Is there a complete gap above band 1 of an oblique lattice with plane group p1?

An atom in the infinite continuum has H = −∇² + V with

V = −0.3 cos x + 0.5 sin y − 0.4 cos(x − y).

The coordinates are the phases bᵢ·r of the cell's reciprocal basis, so ∇² = ∂x² + 0.5∂x∂y + 1.25∂y², with energies in units of ħ²b₁²/2m. Reciprocal vectors G = (h, j) have integer entries, and |G|² = h² + 0.5hj + 1.25j². Bound Δ = min E₂(k) − max E₁(k), over the whole Brillouin zone of the primitive cell. Γ is the point k = 0.

Bounds are rounded outwards (lower ones down, upper ones up), and squared distances are rounded up. Percentages and bounds on Δ come from the printed numbers, unless marked “before rounding” or “by slope”.

Term by term V ≥ −(0.3×1 + 0.5×1 + 0.4×1) = −1.2, and subdividing the cell proves V ≥ v = −1.05. Treated as separate oscillators (uncertified), the wells give Δ ≈ 0.91.

well at (in units of π) | per primitive cell | V | curvatures κ | quanta √(2κ) | lowest level
(1.78, 1.62) | 1 | −1.05 | 0.412, 1.01 | 0.908, 1.42 | 0.11

Symmetry and time reversal leave 1/2 of the zone, a polygon with corners (5/38, −10/19), (−5/38, 10/19), (23/38, −8/19), (15/38, 8/19) and (15/38, −11/19), where |k|² ≤ 35/76. Plane waves up to a cutoff give upper bounds. On the rest H(k) ≥ d(G) = (|G| − |k|max)² − 1.05. If every d exceeds 0.9, subtracting Σ V|G⟩⟨G|V/(d − 0.9) over them (Schur) gives a lower matrix, whose levels below 0.9 are lower bounds at every k. Where a coarse search puts the edges, the two matrices give:

G² up to | waves | least d | E₁ at (1/2, −1/2) | E₂ at (1/2, 0)
4 | 11 | (√4.25 − 0.679)² − 1.05 ≈ 0.86 | ≤ 0.032, no lower bound | ≤ 0.275, no lower bound
7 | 23 | (√8.75 − 0.679)² − 1.05 ≈ 4.1 | [0.00069, 0.00104] | [0.26577, 0.26594]
17 | 51 | (√18.25 − 0.679)² − 1.05 ≈ 11.9 | [0.000803, 0.000805] | [0.265845, 0.265846]

With 51 waves, the symmetry points and corners show that Δ ≤ 0.266 = 0.266:

k | levels for V = 0 | E₁ | E₂
Γ | 0, 1 (×2) | [−0.187, −0.186] | [0.809, 0.810]
(1/2, 0) | 1/4 (×2) | [−0.073, −0.072] | [0.265, 0.266]
(0, 1/2) | 5/16 (×2) | [−0.068, −0.067] | [0.430, 0.431]
(1/2, −1/2) | 7/16 (×2) | [0.000, 0.001] | [0.418, 0.419]
(5/38, −10/19) | 0.33 (×2) | [−0.058, −0.057] | [0.435, 0.436]
(23/38, −8/19) | 0.46 (×3) | [−0.007, −0.006] | [0.400, 0.401]

In between, use that H(k) − |k|² is affine in k. Cut the domain into six cells and freeze the lowest state of each centre. Its energy is at least E₁ and convex in k, so the corners prove E₁ ≤ 0.171:

corners | top Ritz value there
(0, 0), (−5/38, 10/19), (15/38, 8/19) | −0.086, 0.016, 0.120
(5/38, −10/19), (0, 0), (5/19, −1/19) | 0.076, −0.167, −0.119
(5/38, −10/19), (23/38, −8/19), (5/19, −1/19) | 0.046, 0.114, −0.075
(5/38, −10/19), (23/38, −8/19), (15/38, −11/19) | 0.011, 0.093, 0.006
(5/19, −1/19), (0, 0), (15/38, 8/19) | −0.124, −0.152, 0.171
(5/19, −1/19), (23/38, −8/19), (15/38, 8/19) | −0.097, 0.151, 0.161

For E₂, cut the domain afresh, and in each cell add to the lower matrix a large multiple of the projector on the centre's lowest state. That has rank one, so the least eigenvalue μ is still at most E₂. For any point c, μ − |k − c|² is concave in k, so its least value at the corners bounds the whole cell. With rounded entries this gives E₂ ≥ 0.126:

corners | μ there | c | squared distance to c | least difference
(0, 0), (−5/38, 10/19), (15/38, 8/19) | 0.777, 0.394, 0.313 | (0.21, 0.46) | 0.357, 0.111, 0.033 | 0.280
(5/38, −10/19), (0, 0), (5/19, −1/19) | 0.330, 0.809, 0.445 | (0.17, −0.37) | 0.036, 0.169, 0.150 | 0.294
(5/38, −10/19), (23/38, −8/19), (5/19, −1/19) | 0.356, 0.302, 0.451 | (0.41, −0.45) | 0.096, 0.043, 0.190 | 0.259
(5/38, −10/19), (23/38, −8/19), (15/38, −11/19) | 0.408, 0.341, 0.397 | (0.43, −0.46) | 0.105, 0.037, 0.022 | 0.303
(5/19, −1/19), (0, 0), (15/38, 8/19) | 0.452, 0.783, 0.301 | (0.36, 0.29) | 0.173, 0.287, 0.025 | 0.276
(5/19, −1/19), (23/38, −8/19), (15/38, 8/19) | 0.413, 0.332, 0.347 | (0.5, −0.01) | 0.064, 0.201, 0.221 | 0.126

Conversely, E₁ ≥ 0.00080391 at (1/2, −1/2) and E₂ ≤ 0.26584592 at (1/2, 0), so Δ ≤ 0.26504201. The slack is the distance to that, as a share of its size. Now bisect the worst cell repeatedly, each half keeping its parent's bound if that is better. Here the corner values and distances aren't rounded. For comparison, the last column uses only that √(E + 1.05) has slope at most 1 in k, with at least as many cells.

cells | max E₁ ≤ | min E₂ ≥ | Δ ≥ | slack | time | Δ ≥, by slope
3 + 3 | 0.271 | −0.058 | −0.329 | 224% | 23 ms | −2.597
6 + 6 | 0.171 | 0.129 | −0.042 | 116% | 58 ms | −1.703
24 + 24 | 0.041 | 0.260 | 0.219 | 17% | 0.3 s | −0.470
100 + 100 | 0.00099 | 0.26584 | 0.26485 | 0.072% | 1.1 s | 0.016
400 + 100 | 0.00080421 | 0.26584577 | 0.26504156 | 0.00017% | 2.5 s | 0.191

So 0.26504156 ≤ Δ ≤ 0.26504201, and the gap is complete. Before rounding, the cutoff's uncertainty in the two levels behind the upper bound makes up 71% of this interval. Discarding the cells whose bounds rule them out puts the maximum within 0.006 of (1/2, −1/2) and the minimum within 0.0018 of (1/2, 0), up to symmetry, so the gap is indirect. The oscillator estimate is about 3.4 times the gap.

The same proof at other depths gives:

V scaled by | max E₁ | min E₂ | Δ
0.25 | [0.367, 0.368] | [0.277, 0.278] | [−0.091, −0.089]
0.5 | [0.259, 0.260] | [0.286, 0.287] | [0.026, 0.028]
0.75 | [0.135, 0.137] | [0.282, 0.283] | [0.145, 0.148]
1 | [0.00080391, 0.00080421] | [0.26584577, 0.26584592] | [0.26504156, 0.26504201]

The gap opens between 0.25 and 0.5 times this depth.